Bounds from the relative motion of a pair: 4 spin-polarized electrons in a 2D trap at coupling 3/2

In the 2D continuum and in oscillator units, 4 spin-polarized electrons have H = Σ (pᵢ² + rᵢ²)/2 + Σ 3/(2rᵢⱼ), with six pairs. Bound the lowest energy E.

Final and intermediate bounds are rounded outwards (lower ones down, upper ones up), with their coefficients rounded in the safe direction. Gaps come from the printed bounds.

1. Hall and Post's identity. Σ pᵢ² = ((Σ pᵢ)² + Σ (pᵢ − pⱼ)²)/4, and the same holds for positions. So H is the centre of mass, at 1, plus 1/2 of a sum over pairs of h = −∇² + r²/4 + 3/r. All 6 pairs are odd in r.

2. The pair. If φu > 0 and Q = r(h − ε)(φu)/φ ≥ 0, then h ≥ ε at that angular momentum, by Barta's inequality. The polynomial u is the series solution of Q = 0, cut off and rounded down.
Odd pairs are lowest at ℓ = 1.
ε = 3.58, φ = r·exp(−0.225r²): Q = −ru″ − (3 − 0.9r²)u′ + (3 − 1.78r + 0.0475r³)u.
Then u = 1 + r gives Q ≥ 1.22r − 0.88r² + 0.0475r³ + 0.0475r⁴ ≥ r(r − 2.18)²(0.2546 + 0.0475r), term by term.
Hence E ≥ 1 + 3·3.58 = 11.74.

3. A trial state. Fill the unit oscillator's orbitals, labelled by right and left circular quanta: (0,0) (1,0) (0,1) (2,0) for all spins parallel. The pair distribution follows from the form factors ⟨a|e^(ik·r)|b⟩, quoted without e^(−x/2), where x = k²/2. Each mode contributes the Laguerre polynomial Lₙ(y) on the diagonal, and the squared modulus (m!/n!)y^(n−m)[Lₘ^(n−m)(y)]² between m < n quanta, with y = x/2. The squared form factors between different orbitals are x/2 for (0,0)(1,0), (0,0)(0,1); x²/8 for (0,0)(2,0); x²/4 for (1,0)(0,1); x − x²/2 + x³/16 for (1,0)(2,0); x³/16 for (0,1)(2,0).
The diagonal form factors sum to 4 − 2x + x²/8, whose square is 16 − 16x + 5x² − x³/2 + x⁴/64.
Exchange removes the sum of all squared moduli, 4 + 3x²/2 + x⁴/64.
Halving the rest, Σ⟨e^(ik·rᵢⱼ)⟩ = (6 − 8x + 7x²/4 − x³/4)e^(−x). By Fourier transformation, xʲe^(−x) adds to ⟨rˢ⟩ the Gaussian's value times (−s/2)(1 − s/2)…(j − 1 − s/2).
In Σ⟨1/rᵢⱼ⟩ the powers of x count as 1, 1/2, 3/4, 15/8 times √(π/2), which gives (6 − 4 + 21/16 − 15/32)·√(π/2) ≤ 3.5642.
No particle can lose a quantum, so the centre of mass is in its ground state, and the relative motion has the oscillator energy 4 + 3 = 7, half of it kinetic.

4. The upper bound. Stretching only the relative coordinates by t gives ⟨H⟩ ≤ 1 + 7/(2t²) + 7t²/2 + 5.3463/t. At t = 1.17, E ≤ 12.918.

Result: 11.74 ≤ E ≤ 12.918. The gap is 24.0% of the trial energy's rise above the free level, 12.918 − 8 = 4.918. The pair's numerical solution, which guided each ε, would raise 11.74 to 11.940 (uncertified).

Second case. 4 spin-polarized electrons have H = Σ (pᵢ² + rᵢ²)/2 + Σ 5/(2rᵢⱼ), with six pairs.

1. Hall and Post's identity. Σ pᵢ² = ((Σ pᵢ)² + Σ (pᵢ − pⱼ)²)/4, and the same holds for positions. So H is the centre of mass, at 1, plus 1/2 of a sum over pairs of h = −∇² + r²/4 + 5/r. All 6 pairs are odd in r.

2. The pair.
Odd pairs are lowest at ℓ = 1.
ε = 4.40, φ = r·exp(−0.2r²): Q = −ru″ − (3 − 0.8r²)u′ + (5 − 2.8r + 0.09r³)u.
Then u = 1 + 1.6r gives Q ≥ 0.2 + 5.2r − 3.2r² + 0.09r³ + 0.144r⁴ ≥ r(r − 2.522)²(0.81633 + 0.144r), term by term.
ε = 4.544, φ = r·exp(−0.24r²): Q = −ru″ − (3 − 0.96r²)u′ + (5 − 2.624r + 0.0196r³)u.
Then u = 1 + 1.666r + 0.7132r² gives Q ≥ 0.002 + 0.0004r + 0.79377r² − 0.48250r³ + 0.032653r⁴ + 0.013978r⁵ ≥ r²(r − 2.702)²(0.10819 + 0.013978r), term by term.
The first polynomial gives E ≥ 1 + 3·4.40 = 14.2, and the last E ≥ 1 + 3·4.544 = 14.632.

3. A trial state. As in the last case.

4. The upper bound. Stretching only the relative coordinates by t gives ⟨H⟩ ≤ 1 + 7/(2t²) + 7t²/2 + 8.9105/t. At t = 1.27, E ≤ 15.832.

Result: 14.632 ≤ E ≤ 15.832. Relative to the trial energy's rise above the free level, 15.832 − 8 = 7.832, the gaps are 20.8% (first polynomial) and 15.3% (last polynomial). The pair's numerical solution would raise 14.632 to 14.697 (uncertified).

Third case. 4 spin-polarized electrons have H = Σ (pᵢ² + rᵢ²)/2 + Σ 7/(2rᵢⱼ), with six pairs.

1. Hall and Post's identity. Σ pᵢ² = ((Σ pᵢ)² + Σ (pᵢ − pⱼ)²)/4, and the same holds for positions. So H is the centre of mass, at 1, plus 1/2 of a sum over pairs of h = −∇² + r²/4 + 7/r. All 6 pairs are odd in r.

2. The pair.
Odd pairs are lowest at ℓ = 1.
ε = 5.11, φ = r·exp(−0.16r²): Q = −ru″ − (3 − 0.64r²)u′ + (7 − 3.83r + 0.1476r³)u.
Then u = 1 + 2.3r gives Q ≥ 0.1 + 12.2r − 7.34r² + 0.147r³ + 0.339r⁴ ≥ r(r − 2.55)²(1.875 + 0.339r), term by term.
ε = 5.32, φ = r·exp(−0.22r²): Q = −ru″ − (3 − 0.88r²)u′ + (7 − 3.56r + 0.0564r³)u.
Then u = 1 + 2.33r + 1.59r² gives Q ≥ 0.01 + 0.03r + 4.885r² − 2.806r³ + 0.1314r⁴ + 0.08967r⁵ ≥ r²(r − 2.78)²(0.6299 + 0.08967r), term by term.
ε = 5.389, φ = r·exp(−0.245r²): Q = −ru″ − (3 − 0.98r²)u′ + (7 − 3.429r + 0.0099r³)u.
Then u = 1 + 2.333r + 1.612r² + 0.3713r³ gives Q ≥ 0.001 + 0.006r + 0.000983r² + 0.24097r³ − 0.15847r⁴ + 0.015958r⁵ + 0.0036758r⁶ ≥ r³(r − 2.611)²(0.035153 + 0.0036758r), term by term.
The first polynomial gives E ≥ 1 + 3·5.11 = 16.33, and the last E ≥ 1 + 3·5.389 = 17.167.

3. A trial state. As in the last case.

4. The upper bound. Stretching only the relative coordinates by t gives ⟨H⟩ ≤ 1 + 7/(2t²) + 7t²/2 + 12.475/t. At t = 1.36, E ≤ 18.539.

Result: 17.167 ≤ E ≤ 18.539. Relative to the trial energy's rise above the free level, 18.539 − 8 = 10.539, the gaps are 21.0% (first polynomial) and 13.0% (last polynomial). The pair's numerical solution would raise 17.167 to 17.190 (uncertified).